Two-electron density-matrix bounds for the pentadienyl anion (C₅H₇⁻), (12e, 11o)

The model geometry is planar C2v, with these bond lengths in Å: C1–C2, C4–C5 1.36; C2–C3, C3–C4 1.40; C1–H1, C5–H6 1.08; C1–H2, C5–H7 1.08; C2–H3, C4–H5 1.09; C3–H4 1.09. Angles: C4–C3–C2 124°, C1–C2–C3 128°, H3–C2–C3 116°, H1–C1–C2 122°, H2–C1–C2 122°. Dihedrals: C4–C3–C2–C1 180°, H1–C1–C2–C3 180°. H is the Coulomb Hamiltonian of 12 electrons in the 11 natural orbitals of a ¹A₁ CASSCF/def2-SVP solution, with 13 inner orbitals (7 a₁, 6 b₂) kept full. This finite model is defined by its integrals in double precision, and its lower bounds say nothing about the continuum.

Orbitals (C2v labels; main atomic weights):
1 (b₁): π(C2–C3, C3–C4); C3 2p 52%, C2/C4 2p 45%
2 (a₁): σ(C–H); H2/H7 1s 28%, C1/C5 2p 22%, H4 1s 21%
3 (b₂): σ(C1–H2, C5–H7); H2/H7 1s 47%, C1/C5 2p 39%
4 (a₁): σ(C3–H4); H4 1s 27%, C3 2p 23%, H2/H7 1s 19%
5 (a₂): π(C1–C2, C4–C5); C1/C5 2p 54%, C2/C4 2p 45%
6 (b₁): nonbonding π; C1/C5 2p 77%, C3 2p 16%
7 (a₂): π*(C1–C2, C4–C5); C2/C4 2p 51%, C1/C5 2p 46%
8 (b₁): π*(C–C); C2/C4 2p 47%, C3 2p 29%
9 (a₁): σ*(C3–H4); H4 1s 30%, H2/H7 1s 18%, C3 2p 17%
10 (b₂): σ*(C1–H2, C5–H7); H2/H7 1s 50%, C1/C5 2p 26%
11 (a₁): σ*(C–H); H2/H7 1s 32%, H4 1s 20%, C1/C5 2p 16%

The determinant Φ with occupations |22222200000⟩ lies at −193.1814 hartree. E is H's lowest singlet eigenvalue, in millihartree (mEh) from there, and −E will be called the correlation energy. How closely does each positivity condition bound E, and what does it forbid?

Energy bounds are rounded outwards (lower ones down, upper ones up). The gaps and percentages that follow come from the printed numbers, and are rounded down where marked ≥.

⟨H⟩ is linear in the one- and two-electron density matrices (the moments), so its minimum under conditions that every state obeys is a lower bound, here certified in interval arithmetic. The minimizing moments are called the optimum. With annihilators a, occupations n = a†a and their total N, ⟨B†B⟩ ≥ 0 for any linear combination B of monomials aa (D), a†a† (Q) or a†a (G). For aaa (T1) or a†aa (T2), the three-electron terms cancel in ⟨B†B + BB†⟩ ≥ 0. The moments are spin-invariant, and obey the sum rules ⟨X(N − 12)⟩ = ⟨XS_z⟩ = 0 for X = 1 or a†a. So the 12 electrons form 21 singlet and 45 triplet pairs, and the 10 holes 15 and 30. The 1,033 distinct moments fill blocks of these sizes.
operators | A₁ | A₂ | B₁ | B₂
D, Q, spin 0 | 22 | 14 | 16 | 14
D, Q, spin 1 | 11 | 14 | 16 | 14
G, spin 0 | 33 | 28 | 32 | 28
G, spin 1 | 33 | 28 | 32 | 28
T1, spin 1/2 | 112 | 108 | 112 | 108
T1, spin 3/2 | 36 | 44 | 41 | 44
T2, spin 1/2 | 340 | 326 | 339 | 326
T2, spin 3/2 | 148 | 152 | 153 | 152

H couples Φ by V = 79 mEh to a function with occupations |22222020000⟩ that lies Δ = 551 above it, so those two alone reach about Δ/2 − √(V² + Δ²/4) = −11. Full CI (15,416 ¹A₁ functions) gives a state Ψ with the leading weights |22222200000⟩ 0.914, |22222020000⟩ 0.017, |22221111000⟩ 0.015, |22220220000⟩ 0.0072, |21212200101⟩ 0.0039, |02222202000⟩ 0.0031 and occupations 1.986, 1.981, 1.981, 1.979, 1.960, 1.935, 0.077, 0.042, 0.020, 0.019, 0.019. Ψ proves E ≤ −101.652 and is numerically exact, so a lower bound's gap to that is its own slack. Among cheaper upper bounds, CISD (137 functions) gives −95.1, CISDT (889 functions) gives −95.9 and CISDTQ (3,453 functions) gives −101.469.

In the ladder, Pauli caps each spin orbital at one electron. An eigenvalue is the least value of a condition's mean square over B with coefficients of norm 1, and the last column has those below −10⁻⁵ of the next two conditions, at each optimum.
conditions | E ≥ | gap | gap over −E | seconds | eigenvalues
D | −11126 | 11024.348 | 10845% | 0.8 | Q −5.0, G −30
D+Pauli | −6603 | 6501.348 | 6396% | 1.1 | Q −1.0, G −8.7
DQ | −1537 | 1435.348 | 1412% | 1 | G −3.2, T1 −0.50
DG | −128.4 | 26.748 | 26% | 0.9 | Q −0.043, T1 −0.042
DQG | −114.76 | 13.108 | 13% | 0.9 | T1 −0.0099, T2 −0.013
DQG+T1 | −105.03 | 3.378 | 3.3% | 3.1 | T2 −0.0047
DQG+T2 | −101.954 | 0.302 | 0.30% | 30 | T1 −0.00020
DQG+T1+T2 | −101.919 | 0.267 | 0.26% | 48 | –

D alone lets orbital 3 [σ(C1–H2, C5–H7)] hold 5.67 electrons, and Pauli closes 41% of the D gap.

The D+Pauli optimum violates Q, for example on orbitals 2 [σ(C–H)] and 4 [σ(C3–H4)]. For B = a†₂↑a†₄↑, B†B = (1−n₂↑)(1−n₄↑) = 1 − n₂↑ − n₄↑ + n₂↑n₄↑ has the rounded mean 0.000 in Ψ, but −0.922 in that optimum. In all, Q closes 78% of the D+Pauli gap. Imposing this inequality alone gives E ≥ −6578, or 0.5% of the gain from Q. All of Q on these 2 orbitals gives E ≥ −6346, or 5.1% of that gain.

The DQ optimum violates G, for example on orbitals 5 [π(C1–C2, C4–C5)] and 10 [σ*(C1–H2, C5–H7)]. For B = a†₅↑a₁₀↑, B†B = (1−n₅↑)n₁₀↑ = n₁₀↑ − n₅↑n₁₀↑ has the rounded mean 0.000 in Ψ, but −0.762 in that optimum. In all, G closes 99.1% of the DQ gap. Imposing this inequality alone gains next to nothing. All of G on these 2 orbitals gains next to nothing.

The DG optimum violates Q, for example on orbitals 5 [π(C1–C2, C4–C5)], 6 [nonbonding π] and 7 [π*(C1–C2, C4–C5)]. Take B₁ = a†₇↑a†₇↓, B₂ = a†₆↑a†₆↓ and B₃ = a†₅↑a†₅↓.
rounded mean of | Ψ | DG
B₁†B₁ = (1−n₇↑)(1−n₇↓) = 1 − n₇↑ − n₇↓ + n₇↑n₇↓ | 0.950 | 0.932
B₂†B₂ = (1−n₆↑)(1−n₆↓) = 1 − n₆↑ − n₆↓ + n₆↑n₆↓ | 0.021 | 0.033
B₃†B₃ = (1−n₅↑)(1−n₅↓) = 1 − n₅↑ − n₅↓ + n₅↑n₅↓ | 0.010 | 0.013
B₁†B₂ = a₇↓a₇↑a†₆↑a†₆↓ = a†₆↑a†₆↓a₇↓a₇↑ | −0.130 | −0.170
B₁†B₃ = a₇↓a₇↑a†₅↑a†₅↓ = a†₅↑a†₅↓a₇↓a₇↑ | −0.085 | −0.100
B₂†B₃ = a₆↓a₆↑a†₅↑a†₅↓ = a†₅↑a†₅↓a₆↓a₆↑ | 0.014 | 0.003
For B = B₁ + 3B₂ + 3B₃, the last column gives ⟨B†B⟩ = 0.932 + 9×0.033 + 9×0.013 − 6×0.170 − 6×0.100 + 18×0.003 = −0.220, against 0.191 in Ψ. In all, Q closes 51% of the DG gap. Imposing this 3×3 block alone gains next to nothing. All of Q on these 3 orbitals gains next to nothing.

The DQG optimum violates T1, for example on orbitals 1 [π(C2–C3, C3–C4)], 6 [nonbonding π], 7 [π*(C1–C2, C4–C5)] and 8 [π*(C–C)]. Take B₁ = a₈↑a₇↑a₆↑ and B₂ = a₈↑a₇↑a₁↑ (braces are anticommutators).
rounded mean of | Ψ | DQG
{B₁†, B₁} = n₆↑n₇↑n₈↑ + (1−n₆↑)(1−n₇↑)(1−n₈↑) = 1 − n₆↑ − n₇↑ − n₈↑ + n₆↑n₇↑ + n₆↑n₈↑ + n₇↑n₈↑ | 0.0008 | 0.0037
{B₂†, B₂} = n₁↑n₇↑n₈↑ + (1−n₁↑)(1−n₇↑)(1−n₈↑) | 0.0010 | 0.0012
{B₁†, B₂} = [n₇↑n₈↑ − (1−n₇↑)(1−n₈↑)]a†₆↑a₁↑ = −(1 − n₇↑ − n₈↑)a†₆↑a₁↑ | −0.0002 | −0.0032
In the last column the cross term's size exceeds the Cauchy–Schwarz limit √(0.0037×0.0012) = 0.0021. For B = B₁ + B₂, ⟨B†B + BB†⟩ = 0.0037 + 0.0012 − 2×0.0032 = −0.0015, against 0.0014 in Ψ. In all, T1 closes 74% of the DQG gap. Imposing this 2×2 block alone gains next to nothing. All of T1 on these 4 orbitals gives E ≥ −114.70, or 0.6% of the gain from T1.

The DQG optimum violates T2, for example on orbitals 1 [π(C2–C3, C3–C4)], 5 [π(C1–C2, C4–C5)], 6 [nonbonding π], 7 [π*(C1–C2, C4–C5)] and 8 [π*(C–C)]. Take B₁ = a†₆↓a₇↑a₁↑, B₂ = a†₁↓a₈↑a₅↑ and B₃ = a†₅↓a₈↑a₁↑, with {B₁†, B₂} = 0.
rounded mean of | Ψ | DQG
{B₁†, B₁} = n₁↑(1−n₆↓)n₇↑ + (1−n₁↑)n₆↓(1−n₇↑) = n₆↓ − n₁↑n₆↓ + n₁↑n₇↑ − n₆↓n₇↑ | 0.0274 | 0.0311
{B₂†, B₂} = (1−n₁↓)n₅↑n₈↑ + n₁↓(1−n₅↑)(1−n₈↑) | 0.0168 | 0.0191
{B₃†, B₃} = n₁↑(1−n₅↓)n₈↑ + (1−n₁↑)n₅↓(1−n₈↑) | 0.0081 | 0.0075
{B₁†, B₃} = −[n₁↑ + (1−n₁↑)]a†₅↓a†₇↑a₈↑a₆↓ = −a†₅↓a†₇↑a₈↑a₆↓ | 0.0122 | 0.0151
{B₂†, B₃} = −[n₈↑ + (1−n₈↑)]a†₅↑a†₅↓a₁↓a₁↑ = −a†₅↑a†₅↓a₁↓a₁↑ | −0.0051 | −0.0078
For B = B₁ − B₂ − 2B₃, the last column gives ⟨B†B + BB†⟩ = 0.0311 + 0.0191 + 4×0.0075 − 4×0.0151 − 4×0.0078 = −0.0114, against 0.0074 in Ψ. In all, T2 closes 98% of the DQG gap. Imposing this 3×3 block alone gives E ≥ −114.70, or 0.5% of the gain from T2. All of T2 on these 5 orbitals gives E ≥ −112.07, or 21% of that gain.

The DQG+T1 optimum violates T2, for example on orbitals 1 [π(C2–C3, C3–C4)], 5 [π(C1–C2, C4–C5)], 6 [nonbonding π], 7 [π*(C1–C2, C4–C5)] and 8 [π*(C–C)]. Take B₁ = a†₁↓a₈↑a₆↑, B₂ = a†₅↓a₇↑a₁↑ and B₃ = a†₁↓a₇↑a₅↑, with {B₁†, B₂} = 0.
rounded mean of | Ψ | DQG+T1
{B₁†, B₁} = (1−n₁↓)n₆↑n₈↑ + n₁↓(1−n₆↑)(1−n₈↑) = n₁↓ − n₁↓n₆↑ − n₁↓n₈↑ + n₆↑n₈↑ | 0.02661 | 0.02780
{B₂†, B₂} = n₁↑(1−n₅↓)n₇↑ + (1−n₁↑)n₅↓(1−n₇↑) | 0.01487 | 0.01351
{B₃†, B₃} = (1−n₁↓)n₅↑n₇↑ + n₁↓(1−n₅↑)(1−n₇↑) | 0.00582 | 0.00499
{B₁†, B₃} = [(1−n₁↓) + n₁↓]a†₆↑a†₈↑a₇↑a₅↑ = a†₆↑a†₈↑a₇↑a₅↑ | −0.00933 | −0.00853
{B₂†, B₃} = −[n₇↑ + (1−n₇↑)]a†₁↑a†₁↓a₅↓a₅↑ = −a†₁↑a†₁↓a₅↓a₅↑ | −0.00511 | −0.00628
For B = B₁ + 2B₂ + 4B₃, the last column gives ⟨B†B + BB†⟩ = 0.02780 + 4×0.01351 + 16×0.00499 − 8×0.00853 − 16×0.00628 = −0.00704, against 0.02281 in Ψ. In all, T2 closes 92% of the DQG+T1 gap. Imposing this 3×3 block alone gains next to nothing. All of T2 on these 5 orbitals gives E ≥ −104.80, or 7.4% of the gain from T2.

The optima's moments, here and above, are uncertified. In this selection, n with no arrow counts both spins, and S is an orbital's spin.
rounded mean of | Ψ | DQG+T1+T2 | DQG+T1 | DQG | DQ
n₁ | 1.986 | 1.985 | 1.983 | 1.974 | 1.882
n₂ | 1.981 | 1.981 | 1.981 | 1.980 | 1.384
n₃ | 1.981 | 1.980 | 1.979 | 1.978 | 1.000
n₄ | 1.979 | 1.979 | 1.978 | 1.976 | 1.505
n₅ | 1.960 | 1.960 | 1.959 | 1.952 | 1.000
n₆ | 1.935 | 1.935 | 1.931 | 1.924 | 1.069
n₇ | 0.077 | 0.078 | 0.083 | 0.102 | 1.000
n₈ | 0.042 | 0.043 | 0.042 | 0.047 | 1.031
n₉ | 0.020 | 0.021 | 0.023 | 0.024 | 0.461
n₁₀ | 0.019 | 0.020 | 0.021 | 0.023 | 1.000
n₁₁ | 0.019 | 0.019 | 0.020 | 0.021 | 0.668
a†₇↑a†₇↓a₆↓a₆↑ | −0.130 | −0.130 | −0.134 | −0.147 | 0.000
a†₇↑a†₇↓a₅↓a₅↑ | −0.085 | −0.085 | −0.086 | −0.088 | 0.000
a†₈↑a†₈↓a₁↓a₁↑ | −0.057 | −0.057 | −0.065 | −0.079 | 0.000
S₇·S₈ | −0.012 | −0.012 | −0.011 | −0.011 | 0.000
S₅·S₆ | −0.010 | −0.010 | −0.010 | −0.012 | 0.000

So −101.919 ≤ E ≤ −101.652. CISD provably holds at least 95.1/114.76 ≥ 82.8% of the correlation energy by DQG, and 95.1/101.919 ≥ 93.3% by DQG+T1+T2.